Ground-space overlaps and the gap of a 5-state chain with a matrix-product ground state

On an infinite chain with the states |0⟩, |1⟩, |2⟩, |3⟩, |4⟩, Ω has amplitudes ⋯A(s₁)A(s₂)⋯, where
A(0) = [[0,0,1], [0,0,1], [1,−1,0]]
A(1) = [[0,0,0], [1,0,0], [0,0,1]]
A(2) = [[0,0,1], [0,0,1], [0,1,0]]
A(3) = [[0,1,0], [0,1,0], [0,0,1]]
A(4) = [[1,1,0], [1,1,0], [0,0,0]]
In H = Σhᵢ, each h projects 2 adjacent sites on the kernel of their density matrix in Ω. Bound the bulk gap Δ.

All bounds are rounded outwards (lower ones down, upper ones up). Percentages come from the printed bounds.

The entries of A(s₁)A(s₂) give the 2-site states that occur in Ω:
(1,1): |00⟩ + |20⟩ + |31⟩ + |34⟩ + |41⟩ + 2|44⟩
(1,2): −|00⟩ + |02⟩ − |20⟩ + |22⟩ + |33⟩ + |34⟩ + 2|43⟩ + 2|44⟩
(1,3): |01⟩ + |03⟩ + |21⟩ + |23⟩ + |30⟩ + |32⟩ + 2|40⟩ + 2|42⟩
(2,1): |00⟩ + |14⟩ + |20⟩ + |31⟩ + |34⟩ + |41⟩ + 2|44⟩
(2,2): −|00⟩ + |02⟩ + |13⟩ + |14⟩ − |20⟩ + |22⟩ + |33⟩ + |34⟩ + 2|43⟩ + 2|44⟩
(2,3): |01⟩ + |03⟩ + |10⟩ + |12⟩ + |21⟩ + |23⟩ + |30⟩ + |32⟩ + 2|40⟩ + 2|42⟩
(3,1): −|01⟩ + |10⟩ + |21⟩ + |24⟩ + |30⟩
(3,2): −|10⟩ + |12⟩ + |23⟩ + |24⟩ − |30⟩ + |32⟩
(3,3): |11⟩ + |13⟩ + |20⟩ + |22⟩ + |31⟩ + |33⟩
They span 9 of 25 dimensions. Products of length 2 span all 3×3 matrices and 3 sites have exactly 9 zero-energy states. So on any longer stretch those differ only by their end indices, and Ω is the infinite chain's only one.

Lower bounds. Let εₘ be the least nonzero level of m consecutive terms with open ends. Terms more than 1 apart commute, so their products are ≥ 0, and ‖h‖ ≤ 1. Squaring the block and adding its translates, as Knabe did, then gives Δ ≥ (mεₘ − 1)/(m − 1), which no length below makes positive. A semidefinite program also finds a γ for which H² − γH splits into positive m-term pieces and positive distant products, so Δ ≥ γ.
m | largest matrix | εₘ ≥ | unknowns in the program | γ | seconds
2 | 63 | 0.1435 | 65 | fails (≈ −0.25) | 0.1
3 | 313 | 0.1440 | 3422 | 0.1485 | 22

The transfer map E(X) = ΣA(s)XA(s)ᵀ is [[1,1,1,2,2], [1,1,1,2,2], [1,1,1,2,2], [2,1,1,2,2], [1,−1,−1,2,2]] on X₁₁,X₁₂,X₂₁,X₂₂,X₃₃ and [[0,1,1,0], [1,1,1,0], [1,0,0,1], [1,0,1,1]] on X₁₃,X₂₃,X₃₁,X₃₂. From (x + 1)x³(x − 1)²(x − 6)(x² − 2x − 1) = 0 its top eigenvalue is λ = 6, with left eigenvector L = [[4,1,0], [1,6,0], [0,0,6]] and right R = [[6,6,0], [6,7,0], [0,0,2]]. The next in modulus is 2.41, so the correlation length is 1.10.

Inner products of n-site ground states are entries of Eⁿ, here block by block:
E²: [[9,3,3,14,14], [9,3,3,14,14], [9,3,3,14,14], [10,4,4,16,16], [5,−1,−1,6,6]]; [[2,1,1,1], [2,2,2,1], [1,1,2,1], [2,1,2,2]]
E³: [[57,15,15,86,86], [57,15,15,86,86], [57,15,15,86,86], [66,18,18,100,100], [21,3,3,30,30]]; [[3,3,4,2], [5,4,5,3], [4,2,3,3], [5,3,5,4]]
They fix δ = ‖G_XY G_YZ − G_XYZ‖, where G projects on the zero-energy states of adjacent stretches X, Y, Z. Following Fannes, Nachtergaele and Werner, cover the chain by blocks XY of m terms, s = |X| = |Z| sites apart. Each is at least εₘ(1 − G), and those projectors add up to an operator with gap at least 1 − 2δ. Averaging over the s placements gives Δ ≥ (s/m)εₘ(1 − 2δ):
2+1+2 sites: δ ≤ 0.659, no bound
2+2+2 sites: δ ≤ 0.253, Δ ≥ (2/3)·0.1440·0.494 ≥ 0.0474
Nachtergaele's martingale method instead sorts an excitation by the leftmost site Z at which it leaves the ground space. If YZ has n sites and m terms, X is infinite and δ√n < 1, then Δ ≥ εₘ(1 − δ√n)²/m:
∞+2+1 sites: δ ≤ 0.269, δ√3 ≤ 0.466, Δ ≥ 0.1435·0.534²/2 ≥ 0.0204
∞+3+1 sites: δ ≤ 0.107, δ√4 ≤ 0.214, Δ ≥ 0.1440·0.786²/3 ≥ 0.0296

One site has density matrix [[5,0,3,0,0], [0,8,0,9,14], [3,0,11,0,0], [0,9,0,16,26], [0,14,0,26,50]]/90. A single mode Σₓe^(ikx)(Oₓ − ⟨O⟩)Ω is orthogonal to Ω, so Δ is at most its energy f/S, where f and S are the Fourier sums over all x of ⟨O₀†HOₓ⟩ and of the connected Cₓ = ⟨O₀†Oₓ⟩. Cₓ and S come from unrounded values. The 9 best distinct bounds from the |s⟩⟨t|, with k the best multiple of π/2 or π/3 for each O:
O | ⟨O⟩ | C₀, C₁, C₂ | f | k | S | Δ ≤
|1⟩⟨1| | 4/45 | 164/2025, −17/4050, 4/2025 | 0.0695 + 0.00785 cos k | π | 263/2835 | 0.665
|1⟩⟨2| | 0 | 11/90, 5/324, 31/9720 | 0.1190 + 0.01974 cos k | 0 | 341/2070 | 0.843
|1⟩⟨4| | 7/45 | 0.531, 7/4050, 7/4050 | 0.439 + 0.0334 cos k | π | 43/81 | 0.765
|2⟩⟨3| | 0 | 8/45, 11/540, 19/1620 | 0.169 − 0.0214 cos k | 0 | 89/345 | 0.573
|2⟩⟨4| | 0 | 5/9, 0, 13/810 | 0.5205 − 0.1586 cos k | 0 | 0.6115 | 0.592
|3⟩⟨2| | 0 | 11/90, 11/540, 19/1620 | 0.1623 + 0.005870 cos k | 0 | 419/2070 | 0.831
|4⟩⟨2| | 0 | 11/90, 0, 13/810 | 0.1152 − 0.03165 cos k | 0 | 0.1782 | 0.469
|4⟩⟨3| | 13/45 | 191/2025, 26/2025, 13/2700 | 0.1063 − (8/999) cos k | 0 | 148/1125 | 0.748
|4⟩⟨4| | 5/9 | 20/81, 5/81, 5/324 | 86/333 + (4/513) cos k | 0 | 11/27 | 0.654
Optimizing a plane wave of one tensor that replaces the A's on 1, 2, 3 sites (36, 180, 900 parameters, 9 s) gives Δ ≤ 0.164, 0.1561, 0.1556 at k = 0.

So 0.1485 ≤ Δ ≤ 0.1556, a width of 4.6% of the upper bound. Overlapping blocks reach 30% of the upper bound, and the martingale method 19%.